The magnetization curve of the spin-½ Heisenberg chain with pendant triangles

Each cell n ∈ ℤ has spins aₙ, bₙ and cₙ of length ½ (ħ = 1), and

H = H₀ − h Sᶻ_total, with H₀ = Σₙ [aₙ·aₙ₊₁ + 1.5 (aₙ·bₙ + aₙ·cₙ) + 0.25 bₙ·cₙ].

Bound M, the ground state's Sᶻ per cell, for h ≥ 0.

Bounds on energies, M and h are rounded outwards (lower ones down, upper ones up). Widths come from the printed bounds.

Let e(h) be the ground-state energy per cell. At h = 1.2, the translates of

K = a₁·a₂ + 1.5 a₁·b₁ + 1.5 a₁·c₁ + 0.25 b₁·c₁ − 1.5 aᶻ₁ + 0.3 aᶻ₂ − 1.2 bᶻ₁ − 1.2 cᶻ₁

add up to H. The sectors of K begin at 2.8625 for total Sᶻ = −2 (1 state), −1.227 for −1 (4), −2.178 for 0 (6), −2.202 for 1 (4) and −0.7375 for 2 (1). So e(1.2) ≥ −2.202.

Below, L ≤ e comes in the same way from clusters of up to ten spins, with the best added operator that cancels between translates. These are separate certificates, which are not printed, and L(1.2) = −2.074 improves on the bound from K. A matrix-product state with ⟨H₀⟩ ≤ ε and magnetization m (both rounded safely) gives e ≤ U = ε − hm, rounded up. Reversing all spins shows that M ≥ 0 for h > 0. A ground state at h is a trial state at h′, so (h′ − h)M ≤ U(h) − L(h′), and the best h′ on each side gives the last column. A cluster certificate proves M = 1.5 for h > 3.862.

h | ε | m | U | L | proved M
0 | −1.5432 | 0 | −1.5432 | −1.5523 | within ±0.28
0.3 | −1.4722 | 0.5 | −1.6222 | −1.6244 | 0.23 to 0.51
0.6 | −1.4722 | 0.5 | −1.7722 | −1.7741 | 0.492 to 0.503
0.9 | −1.4722 | 0.5 | −1.9222 | −1.924 | 0.4963 to 0.5060
1.2 | −1.4722 | 0.5 | −2.0722 | −2.074 | 0.497 to 0.593
1.5 | −1.2316 | 0.6681 | −2.2337 | −2.25 | 0.53 to 0.84
1.8 | −0.9553 | 0.8374 | −2.4626 | −2.484 | 0.70 to 1.00
2.1 | −0.7647 | 0.9356 | −2.7294 | −2.764 | 0.81 to 1.06
2.4 | −0.6113 | 1.004 | −3.0209 | −3.062 | 0.89 to 1.11
2.7 | −0.4614 | 1.0628 | −3.3309 | −3.364 | 0.94 to 1.18
3 | −0.2895 | 1.1231 | −3.6588 | −3.686 | 0.99 to 1.25
3.3 | −0.0728 | 1.1918 | −4.0057 | −4.034 | 1.06 to 1.31
3.6 | 0.2426 | 1.283 | −4.3762 | −4.405 | 1.15 to 1.38
3.9 | 1.0625 | 1.5 | −4.7875 | −4.7875 | 1.5

The trial energy −1.4722 − 0.5h exceeds L(0.3) by at most 0.0022 and L(1.2) by at most 0.0018, so 0.5 − 0.0022/(h − 0.3) ≤ M ≤ 0.5 + 0.0018/(1.2 − h) in between. For 0.525 ≤ h ≤ 0.975, this keeps M within 0.490 to 0.508, where 1/2 is 1/3 of saturation. The trial state at h = 0.3 has, averaged over n, ⟨aᶻₙ⟩ = −0.102, ⟨bᶻₙ⟩ = 0.301, ⟨cᶻₙ⟩ = 0.301, ⟨aₙ·aₙ₊₁⟩ = −0.104, ⟨aₙ·bₙ⟩ = −0.477, ⟨aₙ·cₙ⟩ = −0.477 and ⟨bₙ·cₙ⟩ = 0.250.

At h = 0.9, the rows 0.3 and 1.2 give (−1.6244 + 1.9222)/0.6 ≤ M ≤ (−1.9222 + 2.074)/0.3. That interval depends on the cluster (a run of sites in the order a₁, b₁, c₁, a₂, …) as follows. The row a₁…a₂ beats the −2.202 of K on the same cluster, because K has only simple weights and no other added operator.

best of up to three clusters of each length, by the sum of both L | L(0.3) | L(1.2) | M(0.9) | width, as a part of saturation | time
a₁…a₂ | −1.712 | −2.195 | 0.35 to 0.91 | 37% | 0.04 s
a₁…b₂ | −1.711 | −2.164 | 0.35 to 0.81 | 31% | 0.07 s
a₁…c₂ | −1.688 | −2.138 | 0.39 to 0.72 | 22% | 0.08 s
a₁…a₃ | −1.635 | −2.0815 | 0.478 to 0.531 | 3.5% | 0.2 s
c₁…a₄ | −1.6297 | −2.0792 | 0.487 to 0.524 | 2.5% | 0.4 s
b₁…a₄ | −1.6275 | −2.0775 | 0.491 to 0.518 | 1.8% | 1 s
first table (up to 10 spins) | −1.6244 | −2.074 | 0.4963 to 0.5060 | 0.65% | 9 s

The rounded table can't prove an exactly flat plateau, but it limits how wide one can be. A state of magnetization M has ⟨H₀⟩ ≥ L + hM for every row of the first table. To be a ground state it must lie at or below every trial energy, which is possible only between the fields listed here for chosen values of M.

M | ⟨H₀⟩ ≥ | lowest h | highest h
0 | −1.5523 | 0 | (−1.4722 + 1.5523)/0.5 ≤ 0.17
1/2 | −1.474 | (−1.474 + 1.5432)/0.5 ≥ 0.13 | (−1.2316 + 1.474)/(0.6681 − 0.5) ≤ 1.45
1 | −0.662 | (−0.662 + 0.9553)/(1 − 0.8374) ≥ 1.80 | (−0.2895 + 0.662)/(1.1231 − 1) ≤ 3.03